Quantum bond vibrations in a C₁₆H₁₂ skeleton with one four-membered ring, one five-membered ring and one seven-membered ring

In a Su–Schrieffer–Heeger model without Coulomb terms, 16 π electrons in all, each of spin ½, move on 16 carbon atoms, bonded along 1–2–3–4–5–6–7–8–9–5, 7–11–12–13–14–15–16–10–11, 8–10. The one-electron matrix h has −t on each of the 18 bonds, and each t is the coordinate of its own untruncated oscillator, with the potential (t − 1)²/κ and the quantum ω. In units of an unstrained bond's hopping, κ = 0.5 and ω = 0.1. Enclose the ground energy E, counted from the free oscillators' zero-point energy.

Bounds are rounded outwards (lower ones down, upper ones up), and both terms of a bond's energy are rounded so as to lower it. The tables' gaps come from the printed numbers.

At t = 1, det(x + h) = (x⁵ + 2x⁴ − 3x³ − 4x² + 2x + 1)(x¹¹ − 2x¹⁰ − 11x⁹ + 20x⁸ + 43x⁷ − 69x⁶ − 71x⁵ + 94x⁴ + 46x³ − 41x² − 10x + 4). The occupied Hückel levels are −2.563, −1.958, −1.671, −1.365, −1.335, −0.733, −0.715, −0.247, which before rounding give −21.173. A Lewis structure that doubles 1–2, 3–4, 5–6, 7–11, 8–9, 10–16, 12–13, 14–15, at t = 1.5, gives E ≤ −8·2.5 = −20.

At any geometry the electrons' energy is at least −tr|X|, with X = h − μ, and tr|X| ≤ tr(A + XA⁻¹X)/2 for every matrix A > 0. That is quadratic in the t's, so H lies above a set of softened harmonic oscillators. For μ = 0 and a diagonal A, each atom adds −A/2. A bond gains −ct², with c the mean of 1/A on its two atoms, and its ground energy is −c/(1 − κc) + (ω/2)(√(1 − κc) − 1).
A = 2, as in McClelland's bound, gives E ≥ −16·1 − 18(0.6667 + 0.0067) = −28.1212. Better, take A = 1.4 on the one atom with one bond, 1.9 on the ten atoms with two bonds and 2.3 on the five atoms with three bonds:
one bond of type 1–2: c = 165/266, 1 − κc = 367/532, energy −0.8992 − 0.0085
six bonds of type 2–2: c = 10/19, 1 − κc = 14/19, energy −0.7143 − 0.0071
seven bonds of type 2–3: c = 210/437, 1 − κc = 332/437, energy −0.6326 − 0.0065
four bonds of type 3–3: c = 10/23, 1 − κc = 18/23, energy −0.5556 − 0.0058
So E ≥ −(1·1.4 + 10·1.9 + 5·2.3)/2 − 1·0.9077 − 6·0.7214 − 7·0.6391 − 4·0.5614 = −27.9054.

From above, relaxing the bonds to t = 1 + κp, with p the bond order, moves the levels to −3.23, −2.55, −2.20, −1.77, −1.75, −1.05, −0.96, −0.36, at an elastic cost of 3.292. From the unrounded levels, that determinant gives E ≤ −24.444, and mixing in states with one phonon and one electron–hole pair gives E ≤ −24.494 (30 ms). The unrounded levels' HOMO–LUMO gap goes from 0.586 to 0.812. The tables give upper minus lower bound relative to the upper bound's gain over Hückel, here 3.321. The choice A = |X|, with μ at the Fermi level, makes the inequality exact at one geometry. At the relaxed one its diagonal is 1.31, 1.82, 1.68, 1.68, 2.01, 1.64, 1.90, 1.90, 1.64, 1.87, 1.87, 1.68, 1.69, 1.69, 1.69, 1.68. The first two rows are worked above, and each later bound is a separate certificate with a full matrix A.
A | E ≥ | gap
a number | −28.1212 | 109%
by number of bonds | −27.9054 | 103%
|X| with every t ≈ 1.29 | −24.813 | 9.6%
|X| at the relaxed geometry | −24.673 | 5.4%
optimized (0.2 s) | −24.666 | 5.2%

At the relaxed geometry the comparison potential touches the true one and is convex, so for classical nuclei that geometry is the global minimum (to 10⁻⁶ in energy). The optimized A leaves frequencies of 0.64 to 0.89 times ω. Against the determinant it loses 0.222, 2.7% of that in the potential's minimum and 97.3% in zero-point energy, while the phonon admixture gains 0.050. Uncertified:
bonds | Hückel p | relaxed t | mean t in the lower bound
1–2 | 0.87 | 1.45 | 1.45
2–3 | 0.49 | 1.21 | 1.21
3–4 | 0.78 | 1.41 | 1.40
4–5 | 0.47 | 1.21 | 1.22
5–6, 5–9 | 0.57 | 1.29 | 1.28
6–7, 8–9 | 0.66 | 1.33 | 1.33
7–8 | 0.46 | 1.24 | 1.23
7–11, 8–10 | 0.38 | 1.18 | 1.18
10–11 | 0.49 | 1.25 | 1.24
10–16, 11–12 | 0.62 | 1.32 | 1.31
12–13, 13–14, 14–15, 15–16 | 0.64 | 1.32 | 1.32

one change | range of relaxed t | E ≥, relaxed A | E ≥, optimized A | E ≤ | gap
ω = 0.03 | as above | −24.513 | −24.512 | −24.460 | 1.6%
ω = 0.3 | as above | −25.129 | −25.077 | −24.578 | 15%
ω = 0.5 | as above | −25.584 | −25.461 | −24.647 | 23%
ω = 1 | as above | −26.724 | −26.344 | −24.782 | 43%
κ = 0.1 | 1.04 to 1.09 | −21.875 | −21.875 | −21.836 | 5.9%
κ = 0.2 | 1.07 to 1.18 | −22.576 | −22.574 | −22.500 | 5.6%
κ = 0.3 | 1.11 to 1.27 | −23.275 | −23.272 | −23.164 | 5.4%
κ = 1.2 | 1.38 to 2.13 | unstable | −29.553 | −29.176 | 4.7%
κ = 1.5 | 1.45 to 2.42 | unstable | −31.679 | −31.195 | 4.8%